NH₂⁸⁺ as a scalene triangle: a lower bound from the local energy, built term by term

An electron moves around these fixed nuclei, with positions (x, y, z) in bohr:
  1: charge 7 at (0, 0, 0)
  2: charge 1 at (−0.16, −0.41, 0)
  3: charge 1 at (0.4, −0.31, 0)
E is the ground-state energy. In atomic units, without the constant repulsion between the nuclei, H = −∇²/2 + V, where V is the sum over the nuclei of −(charge)/(distance from the nucleus). Write Δ for ∇².
A variational calculation with many Gaussians gives E ≈ −28.769 (computed). The task is to prove a lower bound without a basis set.

Terms that are alike share a coefficient, and are written as sums:
  Σ is over all the nuclei
  Σ_A is over nucleus 1
  Σ_B is over nucleus 2
  Σ_C is over nucleus 3
  Σ_K is over the pair (1, 2), 0.44 apart
  Σ_L is over the pair (1, 3), 0.51 apart
  Σ_M is over the pair (2, 3), 0.57 apart
Inside a sum, a is the electron's distance from the first nucleus and b from the second. So |∇a| = 1 and Δa = 2/a, and c = ∇a·∇b is the cosine of the angle between the directions to the two nuclei. Also r² = x² + y² + z².

The local energy of φ = exp(−S) is
  W = Hφ/φ = V + ΔS/2 − |∇S|²/2.
For any state ψ, integration by parts gives ⟨ψ|H − W|ψ⟩ = ∫|∇ψ − ψ∇φ/φ|²/2 ≥ 0, so E ≥ inf W (Barta's inequality). Here S must be finite inside the region. It may have cusps, but no kink across a surface, which would add a delta function to W. W is concave in the coefficients of S, so optimizing them is a convex problem with one constraint for each configuration, and only a few constraints are active. Adding a multiple of f to S changes W at the rate Δf/2 − ∇S·∇f. It can raise the best bound by at most its coefficient times the sum of these rates, weighted by the active constraints' Lagrange multipliers. Limits are for ε → 0⁺. Where W diverges, the constraint is that its leading coefficient is not negative, and the rates are those of that coefficient. The rates use the printed coefficients. Multipliers and optimized values are only computed. The multipliers add up to 1, apart from those where W diverges, and negligible ones are left out. “Proved” means that W ≥ the bound was verified for all configurations by interval arithmetic on boxes, with 1/r as a coordinate far away, and with each pole bounded through its coefficient. Proved bounds are rounded down, and the gaps and their percentages come from the bounds and E as printed.

Start with S = α Σ_A(a) + β Σ_B(a) + γ Σ_C(a), a product of orbitals on all the nuclei. W's poles at the nuclei must not be negative, so α ≥ 7, β ≥ 1 and γ ≥ 1. But far away all the ∇a are parallel, so |∇S|² tends to at least 81, and the best bound is only −81/2. S needs each cusp only near its own nucleus.

Each new term comes from a scan of simple ones, with additive constants sized from the variational calculation. Every candidate in turn is added, with all the coefficients roughly optimized, and one is picked by how close its bound comes to the computed E, with a penalty for a long formula. The other candidates shown are sampled afterwards, favouring those that gain, but leaving out any that beat it or nearly tie. Pairs of the candidates shown are tried too, though some may be skipped. A pair is kept only if it looks clearly better than those tried that include the term picked and have no tiny coefficient. The search also tries dropping a term that it added earlier. These tries are reported only when they are adopted.

Round 1. About 290 candidates are tried for a term δf, including these:
  f = ln(5 Σ_A(exp(−4a)) + Σ_B(exp(−4a)) + Σ_C(exp(−4a))).
  f = Σ_C(1/(0.01 + a²)), Δf = Σ_C(8a²/(0.01 + a²)³ − 6/(0.01 + a²)²).
  f = ln(Σ_A(exp(−4a)) + 0.7 Σ_B(exp(−4a)) + Σ_C(exp(−4a))).
  f = ln(Σ_A(exp(−6a)) + Σ_B(exp(−6a)) + 0.5 Σ_C(exp(−6a))).
  f = Σ_K(ln(a + b)), Δf = Σ_K(2/(a(a + b)) + 2/(b(a + b)) − 2(1 + c)/(a + b)²).
With all the coefficients optimized again:
  f | best δ | bound
  ln(5 Σ_A(exp(−4a)) + Σ_B(exp(−4a)) + Σ_C(exp(−4a))) | −0.47 | −29.06
  Σ_C(1/(0.01 + a²)) | no gain (meaning under about 1% of what is left to gain)
  ln(Σ_A(exp(−4a)) + 0.7 Σ_B(exp(−4a)) + Σ_C(exp(−4a))) | −0.36 | −29.53
  ln(Σ_A(exp(−6a)) + Σ_B(exp(−6a)) + 0.5 Σ_C(exp(−6a))) | −0.18 | −29.29
  Σ_K(ln(a + b)) | 0.074 | −38.18
Keep ln(5 Σ_A(exp(−4a)) + Σ_B(exp(−4a)) + Σ_C(exp(−4a))), so that S = α Σ_A(a) + β Σ_B(a) + γ Σ_C(a) + δ ln(5 Σ_A(exp(−4a)) + Σ_B(exp(−4a)) + Σ_C(exp(−4a))).
With δ = −0.47, γ = 0.05, β = 0.06 and α = 5.264, E ≥ −29.07 is proved, which leaves a gap of 0.30 to the computed E.
At the optimum, the active constraints are:
  (1) (0.028, −0.105, 0.173), 0.20 from nucleus 1: multiplier 0.65
  (2) (−0.016, 0.085, 0), 0.086 from nucleus 1: multiplier 0.33
  (3) (−0.17, −0.47, 0), 0.061 from nucleus 2: multiplier 0.02

Round 2. About 280 candidates are tried for a term ηf, including these:
  f = Σ_K(a/(0.5 + b)), Δf = Σ_K(2/(a(0.5 + b)) − 2a/(b(0.5 + b)²) − 2c/(0.5 + b)² + 2a/(0.5 + b)³).
  f = Σ_B(√(0.03 + a²)), Δf = Σ_B(3/√(0.03 + a²) − a²/((0.03 + a²)√(0.03 + a²))).
  f = Σ_B(√(0.1 + a²)), Δf = Σ_B(3/√(0.1 + a²) − a²/((0.1 + a²)√(0.1 + a²))).
  f = Σ_K(ln(a + b)).
With all the coefficients optimized again:
  f | rates at (1), (2), (3) | weighted sum | best η | bound
  Σ_K(a/(0.5 + b)) | −2.5, 3.9, −24 | −0.82 | −0.14 | −28.992
  Σ_B(√(0.03 + a²)) | 2.03, −4.17, 5.53 | 0.054 | no gain
  Σ_B(√(0.1 + a²)) | 1.96, −3.61, 3.27 | 0.15 | 0.061 | −29.056
  Σ_K(ln(a + b)) | −2.8, −5.5, 1.2 | −3.6 | −0.032 | −28.948
Keep Σ_K(ln(a + b)), so that S = α Σ_A(a) + β Σ_B(a) + γ Σ_C(a) + δ ln(5 Σ_A(exp(−4a)) + Σ_B(exp(−4a)) + Σ_C(exp(−4a))) + η Σ_K(ln(a + b)).
With η = −0.032, δ = −0.47, γ = 0.05, β = 0.12 and α = 5.31, E ≥ −28.957 is proved, which leaves a gap of 0.19.
At the optimum, the active constraints are:
  (1) (0.12, 0.12, 0), 0.17 from nucleus 1: multiplier 0.31
  (2) (−0.06, −0.11, 0), 0.13 from nucleus 1: multiplier 0.26
  (3) (0.011, 0.105, 0.001), 0.11 from nucleus 1: multiplier 0.24
  (4) (0.05, −0.08, 0.2), 0.22 from nucleus 1: multiplier 0.19
  (5) (ε − 0.16, −0.41, 0), on nucleus 2: εW → β − 2.04δ + 2.27η − 1 (to three digits), multiplier 0.32

Round 3. About 280 candidates are tried for a term ζf, including these:
  f = Σ_L(ab/(a + b)), Δf = Σ_L(2a/(b(a + b)) + 2b/(a(a + b)) + 2c/(a + b) − 2a(2 + c)/(a + b)² − 2b(2 + c)/(a + b)² + 4ab(1 + c)/(a + b)³).
  f = ln(2 Σ_A(exp(−4a)) + Σ_B(exp(−4a)) + Σ_C(exp(−4a))).
  f = ln(Σ(1/(0.3 + a)²)), for which, with m for the sum, ∇m = Σ((−2/(0.3 + a)³)∇a), Δm = Σ(6/(0.3 + a)⁴ − 4/(a(0.3 + a)³)) and Δf = Δm/m − |∇m|²/m².
  f = ln(Σ(1/(1 + a)²)), for which, with m for the sum, ∇m = Σ((−2/(1 + a)³)∇a), Δm = Σ(6/(1 + a)⁴ − 4/(a(1 + a)³)) and Δf = Δm/m − |∇m|²/m².
  f = Σ_L(ln(a + b)), Δf = Σ_L(2/(a(a + b)) + 2/(b(a + b)) − 2(1 + c)/(a + b)²).
With all the coefficients optimized again:
  f | rates at (1), (2), (3), (4), (5) | weighted sum | best ζ | bound
  Σ_L(ab/(a + b)) | −1.5, −0.17, 0.69, −1.7, 0 | −0.67 | −0.024 | −28.938
  ln(2 Σ_A(exp(−4a)) + Σ_B(exp(−4a)) + Σ_C(exp(−4a))) | 6.8, −5.8, −5.0, 8.9, −2.8 | 0.20 | 0.051 | −28.941
  ln(Σ(1/(0.3 + a)²)) | 10, −2.0, 1.2, 8.9, −5.2 | 2.9 | 0.0047 | −28.939
  ln(Σ(1/(1 + a)²)) | 3.4, −4.3, 1.5, 2.0, −1.1 | 0.32 | 0.076 | −28.934
  Σ_L(ln(a + b)) | −4.0, 1.2, −4.8, −3.3, 0 | −2.7 | −0.023 | −28.897
Keep Σ_L(ln(a + b)), so that S = α Σ_A(a) + β Σ_B(a) + γ Σ_C(a) + δ ln(5 Σ_A(exp(−4a)) + Σ_B(exp(−4a)) + Σ_C(exp(−4a))) + η Σ_K(ln(a + b)) + ζ Σ_L(ln(a + b)).
With ζ = −0.02, η = −0.032, δ = −0.47, γ = 0.082, β = 0.121 and α = 5.341, E ≥ −28.904 is proved, which leaves a gap of 0.14.
At the optimum, the active constraints are:
  (1) (0.02, −0.07, 0.23), 0.24 from nucleus 1: multiplier 0.93
  (2) (−0.18, −0.56, 0), 0.15 from nucleus 2: multiplier 0.05
  (3) (−0.05, −0.11, 0), 0.12 from nucleus 1: multiplier 0.02
  (4) (ε, 0, 0), on nucleus 1: εW → α − 3.77δ + 2.27η + 1.98ζ − 7 (to three digits), multiplier 3

Round 4. About 280 candidates are tried for a term κf, including these:
  f = ln(Σ(exp(−8a))), for which, with m for the sum, ∇m = Σ((−8 exp(−8a))∇a), Δm = Σ((64 − 16/a) exp(−8a)) and Δf = Δm/m − |∇m|²/m².
  f = Σ_L((a − b)²), Δf = Σ_L(12 − 4a/b − 4b/a − 4c).
  f = Σ_C(a²/(0.5 + a)), Δf = Σ_C(6/(0.5 + a) − 6a/(0.5 + a)² + 2a²/(0.5 + a)³).
  f = ln(Σ_A(exp(−8a)) + Σ_B(exp(−8a)) + 1.5 Σ_C(exp(−8a))).
The rates are left out, because not all their weighted sums are reliable.
With all the coefficients optimized again:
  f | best κ | bound
  ln(Σ(exp(−8a))) | 0.025 | −28.847
  Σ_L((a − b)²) | no gain
  Σ_C(a²/(0.5 + a)) | 0.061 | −28.884
  ln(Σ_A(exp(−8a)) + Σ_B(exp(−8a)) + 1.5 Σ_C(exp(−8a))) | 0.024 | −28.833
Keep ln(Σ_A(exp(−8a)) + Σ_B(exp(−8a)) + 1.5 Σ_C(exp(−8a))), so that S = α Σ_A(a) + β Σ_B(a) + γ Σ_C(a) + δ ln(5 Σ_A(exp(−4a)) + Σ_B(exp(−4a)) + Σ_C(exp(−4a))) + η Σ_K(ln(a + b)) + ζ Σ_L(ln(a + b)) + κ ln(Σ_A(exp(−8a)) + Σ_B(exp(−8a)) + 1.5 Σ_C(exp(−8a))).
With κ = 0.024, ζ = −0.027, η = −0.03, δ = −0.574, γ = 0.0843, β = 0.101 and α = 5.1392, E ≥ −28.836 is proved, which leaves a gap of 0.067.
At the optimum, the active constraints are:
  (1) (−0.01, 0.01, 0.2), 0.20 from nucleus 1: multiplier 0.74
  (2) (−0.03, −0.08, 0), 0.085 from nucleus 1: multiplier 0.1
  (3) (0.19, −0.17, 0), 0.25 from nuclei 1 and 3: multiplier 0.1
  (4) (−0.17, −0.58, 0), 0.17 from nucleus 2: multiplier 0.06
  (5) (ε, 0, 0), on nucleus 1: εW → α − 3.77δ + 2.27η + 1.98ζ − 7.58κ − 7 (to three digits), multiplier 1.7

Round 5. About 270 candidates are tried for a term νf, including these:
  f = Σ_M((a − b)²), Δf = Σ_M(12 − 4a/b − 4b/a − 4c).
  f = Σ_K(1/(a + b)), Δf = Σ_K(−2/(a(a + b)²) − 2/(b(a + b)²) + 4(1 + c)/(a + b)³).
  f = z²/√(0.1 + r²), Δf = −7z²/((0.1 + r²)√(0.1 + r²)) + 3r²z²/((0.1 + r²)²√(0.1 + r²)) + 2/√(0.1 + r²).
  f = Σ_K((a − b)⁴), Δf = Σ_K(8(a − b)³/a − 8(a − b)³/b + 24(1 − c)(a − b)²).
One more from the sample is left out, because its weighted sum of rates is unreliable.
With all the coefficients optimized again:
  f | rates at (1), (2), (3), (4), (5) | weighted sum | best ν | bound
  Σ_M((a − b)²) | 1.2, −0.025, −0.62, −0.81, 0 | 0.77 | 0.0089 | −28.828
  Σ_K(1/(a + b)) | 16, −75, 12, 20, −5.2 | −2.1 | −0.0087 | −28.817
  z²/√(0.1 + r²) | −6.1, 3.1, 2.5, 1.5, 0 | −3.9 | −0.00080 | −28.831
  Σ_K((a − b)⁴) | 0.65, 2.1, 0.33, −1.4, −0.34 | 0.062 | no gain
Keep Σ_K(1/(a + b)), so that S = α Σ_A(a) + β Σ_B(a) + γ Σ_C(a) + δ ln(5 Σ_A(exp(−4a)) + Σ_B(exp(−4a)) + Σ_C(exp(−4a))) + η Σ_K(ln(a + b)) + ζ Σ_L(ln(a + b)) + κ ln(Σ_A(exp(−8a)) + Σ_B(exp(−8a)) + 1.5 Σ_C(exp(−8a))) + ν Σ_K(1/(a + b)).
With ν = −0.009, κ = 0.023, ζ = −0.029, η = −0.062, δ = −0.572, γ = 0.0868, β = 0.1315 and α = 5.1693, E ≥ −28.818 is proved, which leaves a gap of 0.049.

In all, S = 5.1693 Σ_A(a) + 0.1315 Σ_B(a) + 0.0868 Σ_C(a) − 0.572 ln(5 Σ_A(exp(−4a)) + Σ_B(exp(−4a)) + Σ_C(exp(−4a))) − 0.062 Σ_K(ln(a + b)) − 0.029 Σ_L(ln(a + b)) + 0.023 ln(Σ_A(exp(−8a)) + Σ_B(exp(−8a)) + 1.5 Σ_C(exp(−8a))) − 0.009 Σ_K(1/(a + b))
gives E ≥ −28.818. The gap is 0.17% of the binding energy, −E.